²⁰³Pb in the i13/2–p3/2–f5/2–p1/2 shell model with pairing and quadrupole forces, spin 1/2

²⁰³Pb is modelled as 21 neutrons outside an inert ¹⁸²Pb core, in the finite basis of the orbits 0i13/2, 2p3/2, 1f5/2 and 2p1/2 at ε = 0, 0.7, 1 and 1.6 MeV. They interact only through pairing of time-reversed states, with G = 0.12 MeV (so that a J = 0 pair in one orbit gains (j + ½)G), and the force −0.012 MeV·(r₁r₂/b²)² P₂(cos θ₁₂) between distinct nucleons, for oscillator orbitals of length b. Bound E, the lowest of the 89 levels with spin I = 1/2 and either parity.

Bounds are rounded outwards (lower ones down, upper ones up). Gaps come from the printed numbers, and each set of other percentages is rounded to sum to 100%, counting any unlisted rest.

Some diagonal elements of the interaction V, in MeV:
p3/2–p3/2, J = 0, 2: −0.34, 0.06
p3/2–f5/2, J = 1…4: −0.07, −0.005, 0.08, −0.02
p3/2–p1/2, J = 1, 2: 0.10, 0.02
f5/2–f5/2, J = 0, 2, 4: −0.48, −0.01, 0.06
f5/2–p1/2, J = 2, 3: −0.02, 0.09
p1/2–p1/2, J = 0: −0.12
Between J = 0 pairs in i13/2, p3/2, f5/2, p1/2, V ≈ [−1.01, −0.45, −0.55, −0.32; −0.45, −0.34, −0.32, −0.31; −0.55, −0.32, −0.48, −0.36; −0.32, −0.31, −0.36, −0.12].

Average over all determinants of (i13/2)¹⁴ (p3/2)⁴ (f5/2)³. Pair counts times means of the unrounded V are 91·0.0036 for i13/2–i13/2, 6·(−0.0062) for p3/2–p3/2, 12·0.0062 for p3/2–f5/2 and 3·(−0.0008) for f5/2–f5/2, with a mean of 0 for the other 98 pairs. With Σε = 5.8, this centroid, taken without regard to spin, is 6.16.

H is the sum over 210 pairs of V + (ε₁ + ε₂)/20, whose lowest eigenvalues are at least −1.730 (J = 0⁺), −0.174 (J = 0⁺), −0.137 (J = 2⁺), −0.093 (J = 2⁺) and −0.074 (J = 4⁺). So E ≥ 210·(−1.730) ≥ −363.30. By Sasaki's bound one pair state holds at most (21 − 1)/2 = 10 pairs, so filling the multiplets gives E ≥ 10·(−1.730) + 10·(−0.174) + 50·(−0.137) + 50·(−0.093) + 90·(−0.074) ≥ −37.20.

Minimizing ⟨H⟩ over two-body density matrices that obey necessary conditions gives a lower bound. Coupled to good angular momentum, the matrix has 67 entries, with ⟨I²⟩ = 3/4. D, Q and G require ⟨O†O⟩ ≥ 0 for O = aa, a†a† and a†a, and T1 and T2 require ⟨O†O + OO†⟩ ≥ 0 for a†a†a† and a†a†a, in blocks labelled by the rank and parity of O. Where a row's optimum clearly violates a block not yet imposed, one is named.
conditions | blocks, largest size | E ≥ | gap | violated eigenvalue | time
D | 15, 6 | −228.35 | 13150% | G(1⁺): −28 | 30 ms
DQ | 30, 6 | −4.21 | 558% | G(1⁺): −1.8 | 60 ms
DG | 35, 9 | 3.65 | 116% | Q(2⁺): −0.40 | 80 ms
DQG | 50, 9 | 4.55 | 66% | T2(5/2⁻): −0.12 | 0.1 s
+T1 | 80, 16 | 4.56 | 65% | T2(5/2⁻): −0.074 | 0.2 s
+T2 | 115, 50 | 4.63 | 61% | – | 1 s
From above, diagonalization in the better parity sector (2,046 states, 3 s) gives 5.72. So 4.63 ≤ E ≤ 5.72 MeV, with the lower bound from the +T2 row, whose own certificate isn't printed. Gaps to that upper bound are shares of 1.78 MeV, the depth of V's lowest eigenvalue.

In the trial state, the DQG certificate's squares make up its gap of 1.17 MeV (G 94%, Q 6%). Of its 20 G blocks, these matter most. Listed, from unrounded values, are the lowest eigenvalue at the DQ optimum, the MeV lost if the block is dropped, its squares' value in the trial state, and the main transitions in its leading square.
block | eigenvalue | loss | value | transitions
(1⁺) | −1.79 | 0.82 | 0.32 | 36% f5/2→f5/2, 27% p1/2→p1/2, 23% f5/2→p3/2
(3⁺) | −1.13 | 0.12 | 0.10 | 99% i13/2→i13/2
(2⁺) | −1.14 | 0.012 | 0.48 | 75% p1/2→f5/2, 9% f5/2→p1/2, 5% f5/2→p3/2
(6⁻) | −0.30 | 0.0089 | 0.08 | 80% p1/2→i13/2, 15% p3/2→i13/2
(5⁻) | −0.22 | 0.0082 | 0.01 | 55% p3/2→i13/2, 30% f5/2→i13/2, 12% i13/2→p3/2
(5⁺) | −0.74 | 0.0072 | <0.001 | 100% i13/2→i13/2
(7⁻) | −0.30 | 0.0063 | 0.09 | 80% p1/2→i13/2, 14% f5/2→i13/2

The orbits' occupations (uncertified), and the number of pairs in the fullest J = 0 state:
optimum | i13/2 | p3/2 | f5/2 | p1/2 | pairs
DQ | 12.70 | 2.98 | 4.51 | 0.81 | 8.79
DQG | 13.40 | 3.36 | 3.80 | 0.43 | 2.15
+T1 | 13.40 | 3.35 | 3.83 | 0.42 | 2.16
+T2 | 13.42 | 3.33 | 3.88 | 0.36 | 2.13
diagonalization | 13.44 | 3.20 | 3.36 | 1.00 | 2.05

The lowest level of each of these spins, with the same H, has these two lower bounds and upper bound:
I | DQG | +T2 | E ≤
1/2 | 4.55 | 4.63 | 5.72
3/2 | 4.57 | 4.65 | 5.43
5/2 | 4.60 | 4.68 | 5.29
7/2 | 4.64 | 4.74 | 6.28
9/2 | 4.70 | 4.83 | 6.17
11/2 | 4.77 | 4.93 | 6.41
13/2 | 4.87 | 5.06 | 5.97
These figures can't order I = 1/2, 3/2, 7/2, 9/2, 11/2 or 13/2 against I = 5/2.